Is the CCSD density matrix that of any state? LiNC with C–N at 2 Å, (8e, 10o)

The model geometry is linear, with these bond lengths in Å: Li–N 1.75; C–N 1.18. From there C–N is set to 2 Å, the pieces moving rigidly. H is the Coulomb Hamiltonian of 8 electrons in the 10 natural orbitals of a ¹A₁ CASSCF/def2-SVP solution, with 4 inner orbitals (4 a₁) kept full. This finite model is defined by its integrals in double precision, and its lower bounds say nothing about the continuum.

Orbitals (C2v labels; main atomic weights; outer means beyond the valence shells):
1 (a₁): C 2sσ
2 (a₁): σ(C–N); N 2p 54%, C 2p 39%
3 (b₁), 4 (b₂): π(C–N); N 2p 66%, C 2p 31%
5 (b₁), 6 (b₂): π*(C–N); C 2p 68%, N 2p 32%
7 (a₁): σ*(C–N); C 2p 59%, N 2p 31%
8 (a₁): outer C sσ
9 (b₁), 10 (b₂): partly outer π

The determinant Φ with occupations |2222000000⟩ lies at −99.2573 hartree. E is H's lowest singlet eigenvalue, in millihartree (mEh) from there, and −E will be called the correlation energy. Which positivity conditions do the CCSD moments break, and does that take the CCSD energy below E?

Energy bounds are rounded outwards (lower ones down, upper ones up), and the Hartree–Fock, MP2, CCSD and CCSD(T) energies towards E. The bounds' gaps, and the percentages that follow, come from the printed numbers.

⟨H⟩ is linear in the one- and two-electron density matrices (the moments), so its minimum under conditions that every state obeys is a lower bound, here certified in interval arithmetic. The minimizing moments are called the optimum. With annihilators a, occupations n = a†a and their total N, ⟨B†B⟩ ≥ 0 for any linear combination B of monomials aa (D), a†a† (Q) or a†a (G). For aaa (T1) or a†aa (T2), the three-electron terms cancel in ⟨B†B + BB†⟩ ≥ 0. The moments are spin-invariant, and obey the sum rules ⟨X(N − 8)⟩ = ⟨XS_z⟩ = 0 for X = 1 or a†a.

Full CI (3,588 ¹A₁ functions) gives a state Ψ with the leading weights |2222000000⟩ 0.692, |2202200000⟩ 0.055, |2220020000⟩ 0.055, |2211110000⟩ 0.051, |2112101000⟩ 0.023, |2121011000⟩ 0.023. Ψ proves E ≤ −307.21 and is numerically exact, so a lower bound's gap to that is its own slack. MP2, CCSD (iterated from the CISD amplitudes) and CCSD(T) are floating-point values for the same H, on the restricted Hartree–Fock solution that Φ relaxes to. Its HOMO–LUMO gap is 0.35 hartree. In mEh from Φ, it lies at −26.19, MP2 at −214.33, CCSD at −283.69 and CCSD(T) at −325.33.

The CCSD moments are symmetrized matrix elements between its left (Λ) and right states. They obey the sum rules and give its energy, but since the two states differ, squares need not be positive. Like the optima, they are uncertified. In this selection, n with no arrow counts both spins, and S is an orbital's spin.
rounded mean of | Ψ | CCSD | DQG+T1+T2 | DQG
n₁ | 1.956 | 1.965 | 1.951 | 1.925
n₂ | 1.867 | 1.892 | 1.858 | 1.850
n₃ | 1.739 | 1.729 | 1.714 | 1.673
n₄ | 1.739 | 1.885 | 1.714 | 1.673
n₅ | 0.266 | 0.273 | 0.292 | 0.338
n₆ | 0.266 | 0.123 | 0.292 | 0.338
n₇ | 0.134 | 0.109 | 0.142 | 0.149
n₈ | 0.011 | 0.009 | 0.013 | 0.021
n₉ | 0.011 | 0.005 | 0.012 | 0.017
n₁₀ | 0.011 | 0.009 | 0.012 | 0.017
a†₅↑a†₅↓a₃↓a₃↑ | −0.229 | −0.281 | −0.229 | −0.252
a†₇↑a†₇↓a₂↓a₂↑ | −0.149 | −0.145 | −0.157 | −0.177
a†₅↑a†₅↓a₁↓a₁↑ | −0.062 | −0.037 | −0.061 | −0.078
S₃·S₄ | −0.036 | −0.032 | −0.037 | −0.054
S₃·S₅ | −0.036 | −0.018 | −0.032 | −0.029

An eigenvalue is the least value of a condition's mean square over B with coefficients of norm 1. For the CCSD moments:
condition | eigenvalue | its operator B
D | −0.011 | 0.83 a₆↓a₆↑ − 0.49 a₅↓a₅↑ − 0.15 a₃↓a₃↑ + 0.13 a₄↓a₄↑ + …
Q | −0.011 | 0.86 a†₄↑a†₄↓ − 0.45 a†₃↑a†₃↓ + 0.14 a†₆↑a†₆↓ − 0.13 a†₅↑a†₅↓ + …
G | −0.024 | 0.54 a†₄↑a₆↑ + 0.54 a†₄↓a₆↓ + 0.37 a†₃↑a₅↑ + 0.37 a†₃↓a₅↓ + 0.14 n₇↑ + …
T1 | −0.012 | 0.56 a₅↓a₅↑a₄↑ + 0.49 a₆↑a₅↓a₃↑ + 0.39 a₆↑a₃↓a₃↑ − 0.38 a₆↑a₅↑a₃↓ − 0.20 a₆↓a₆↑a₄↑ + …
T2 | −0.034 | 0.46 n₆↑a₄↑ + 0.33 a†₃↓a₅↓a₄↑ + 0.29 a†₃↑a₅↑a₄↑ + 0.28 n₆↓a₄↑ + 0.24 a†₄↓a₆↓a₄↑ + …

CCSD violates D, for example on orbitals 2 [σ(C–N)], 4 [π(C–N)], 6 [π*(C–N)] and 7 [σ*(C–N)]. Take B₁ = a₄↑a₂↑ and B₂ = a₇↑a₆↑.
rounded mean of | Ψ | CCSD
B₁†B₁ = n₂↑n₄↑ | 0.818 | 0.889
B₂†B₂ = n₆↑n₇↑ | 0.015 | 0.000
B₁†B₂ = a†₂↑a†₄↑a₇↑a₆↑ | 0.045 | 0.061
In the last column B₂ has a mean square of about zero, which by Cauchy–Schwarz leaves no room for such a cross term. For B = B₁ − 9B₂, ⟨B†B⟩ = 0.889 + 81×0.000 − 18×0.061 = −0.209, against 1.223 in Ψ.

CCSD violates Q, for example on orbitals 4 [π(C–N)] and 6 [π*(C–N)]. Take B₁ = a†₆↑a†₆↓ and B₂ = a†₄↑a†₄↓.
rounded mean of | Ψ | CCSD
B₁†B₁ = (1−n₆↑)(1−n₆↓) = 1 − n₆↑ − n₆↓ + n₆↑n₆↓ | 0.816 | 0.902
B₂†B₂ = (1−n₄↑)(1−n₄↓) = 1 − n₄↑ − n₄↓ + n₄↑n₄↓ | 0.080 | 0.021
B₁†B₂ = a₆↓a₆↑a†₄↑a†₄↓ = a†₄↑a†₄↓a₆↓a₆↑ | −0.229 | −0.157
In the last column the cross term's size exceeds the Cauchy–Schwarz limit √(0.902×0.021) = 0.138. For B = B₁ + 5B₂, ⟨B†B⟩ = 0.902 + 25×0.021 − 10×0.157 = −0.143, against 0.526 in Ψ.

CCSD violates G, for example on orbitals 3, 4 [π(C–N)] and 5, 6 [π*(C–N)]. Take B₁ = a†₆↑a₄↓, B₂ = a†₃↑a₅↓ and B₃ = a†₄↑a₆↓.
rounded mean of | Ψ | CCSD
B₁†B₁ = n₄↓(1−n₆↑) = n₄↓ − n₄↓n₆↑ | 0.825 | 0.910
B₂†B₂ = (1−n₃↑)n₅↓ = n₅↓ − n₃↑n₅↓ | 0.089 | 0.106
B₃†B₃ = (1−n₄↑)n₆↓ = n₆↓ − n₄↑n₆↓ | 0.089 | 0.029
B₁†B₂ = a†₄↓a₆↑a†₃↑a₅↓ = a†₃↑a†₄↓a₆↑a₅↓ | −0.084 | −0.087
B₁†B₃ = a†₄↓a₆↑a†₄↑a₆↓ = −a†₄↑a†₄↓a₆↓a₆↑ | 0.229 | 0.157
B₂†B₃ = a†₅↓a₃↑a†₄↑a₆↓ = −a†₄↑a†₅↓a₆↓a₃↑ | −0.048 | −0.046
For B = B₁ − 2B₂ − 6B₃, the last column gives ⟨B†B⟩ = 0.910 + 4×0.106 + 36×0.029 + 4×0.087 − 12×0.157 − 24×0.046 = −0.262, against 0.821 in Ψ.

CCSD violates T1, for example on orbitals 4 [π(C–N)], 6 [π*(C–N)] and 10 [partly outer π]. Take B₁ = a₁₀↑a₆↓a₆↑ and B₂ = a₁₀↑a₄↓a₄↑ (braces are anticommutators).
rounded mean of | Ψ | CCSD
{B₁†, B₁} = n₆↑n₆↓n₁₀↑ + (1−n₆↑)(1−n₆↓)(1−n₁₀↑) = 1 − n₆↑ − n₆↓ − n₁₀↑ + n₆↑n₆↓ + n₆↑n₁₀↑ + n₆↓n₁₀↑ | 0.813 | 0.900
{B₂†, B₂} = n₄↑n₄↓n₁₀↑ + (1−n₄↑)(1−n₄↓)(1−n₁₀↑) | 0.078 | 0.020
{B₁†, B₂} = [n₁₀↑ + (1−n₁₀↑)]a†₆↑a†₆↓a₄↓a₄↑ = a†₆↑a†₆↓a₄↓a₄↑ | −0.229 | −0.157
In the last column the cross term's size exceeds the Cauchy–Schwarz limit √(0.900×0.020) = 0.134. For B = B₁ + 5B₂, ⟨B†B + BB†⟩ = 0.900 + 25×0.020 − 10×0.157 = −0.170, against 0.473 in Ψ.

CCSD violates T2, for example on orbitals 3, 4 [π(C–N)], 5, 6 [π*(C–N)] and 10 [partly outer π]. Take B₁ = a†₄↓a₁₀↑a₆↑, B₂ = a†₅↓a₁₀↑a₃↑ and B₃ = a†₆↓a₁₀↑a₄↑.
rounded mean of | Ψ | CCSD
{B₁†, B₁} = (1−n₄↓)n₆↑n₁₀↑ + n₄↓(1−n₆↑)(1−n₁₀↑) = n₄↓ − n₄↓n₆↑ − n₄↓n₁₀↑ + n₆↑n₁₀↑ | 0.823 | 0.908
{B₂†, B₂} = n₃↑(1−n₅↓)n₁₀↑ + (1−n₃↑)n₅↓(1−n₁₀↑) | 0.091 | 0.109
{B₃†, B₃} = n₄↑(1−n₆↓)n₁₀↑ + (1−n₄↑)n₆↓(1−n₁₀↑) | 0.088 | 0.029
{B₁†, B₂} = [n₁₀↑ + (1−n₁₀↑)]a†₅↓a†₆↑a₄↓a₃↑ = a†₅↓a†₆↑a₄↓a₃↑ | −0.084 | −0.087
{B₁†, B₃} = −[n₁₀↑ + (1−n₁₀↑)]a†₆↑a†₆↓a₄↓a₄↑ = −a†₆↑a†₆↓a₄↓a₄↑ | 0.229 | 0.157
{B₂†, B₃} = −[n₁₀↑ + (1−n₁₀↑)]a†₃↑a†₆↓a₅↓a₄↑ = −a†₃↑a†₆↓a₅↓a₄↑ | −0.048 | −0.046
For B = B₁ − B₂ − 5B₃, the last column gives ⟨B†B + BB†⟩ = 0.908 + 0.109 + 25×0.029 + 2×0.087 − 10×0.157 − 10×0.046 = −0.114, against 0.512 in Ψ.

The lower bounds L are:
conditions | L | gap over −E | seconds
DQ | −2741.35 | 792% | 0.3
DQG | −346.94 | 13% | 0.4
DQG+T1 | −337.44 | 9.8% | 0.9
DQG+T1+T2 | −313.32 | 2.0% | 7.7
Each comes with an identity ⟨H⟩ − L = a sum of squares, which holds for any moments that obey the sum rules. Split by condition, the certificates found give, in mEh:
certificate | moments | D | Q | G | T1 | T2 | rounding | ⟨H⟩ − L
DQ | Ψ | 1470.75 | 963.37 | – | – | – | 0.02 | 2434.14
DQ | CCSD | 1476.48 | 981.18 | – | – | – | 0.00 | 2457.66
DQG | Ψ | 6.27 | 6.58 | 26.87 | – | – | 0.01 | 39.73
DQG | CCSD | 6.06 | 7.74 | 49.45 | – | – | 0.00 | 63.25
DQG+T1 | Ψ | 3.76 | 0.00 | 16.76 | 9.70 | – | 0.01 | 30.23
DQG+T1 | CCSD | 3.78 | 0.00 | 39.92 | 10.05 | – | 0.00 | 53.75
DQG+T1+T2 | Ψ | 0.06 | 0.12 | 0.61 | 0.71 | 4.60 | 0.01 | 6.11
DQG+T1+T2 | CCSD | 0.06 | 0.46 | 5.99 | 0.58 | 22.53 | 0.01 | 29.63

CCSD is at least 23.52 mEh above E (about 7.7% of −E), although no state has its moments. Only DQG+T1+T2 shows that CCSD(T) is below E, and puts it at least 12.01 mEh below (about 3.9% of −E). MP2 is at least 92.88 mEh above E (about 30% of −E).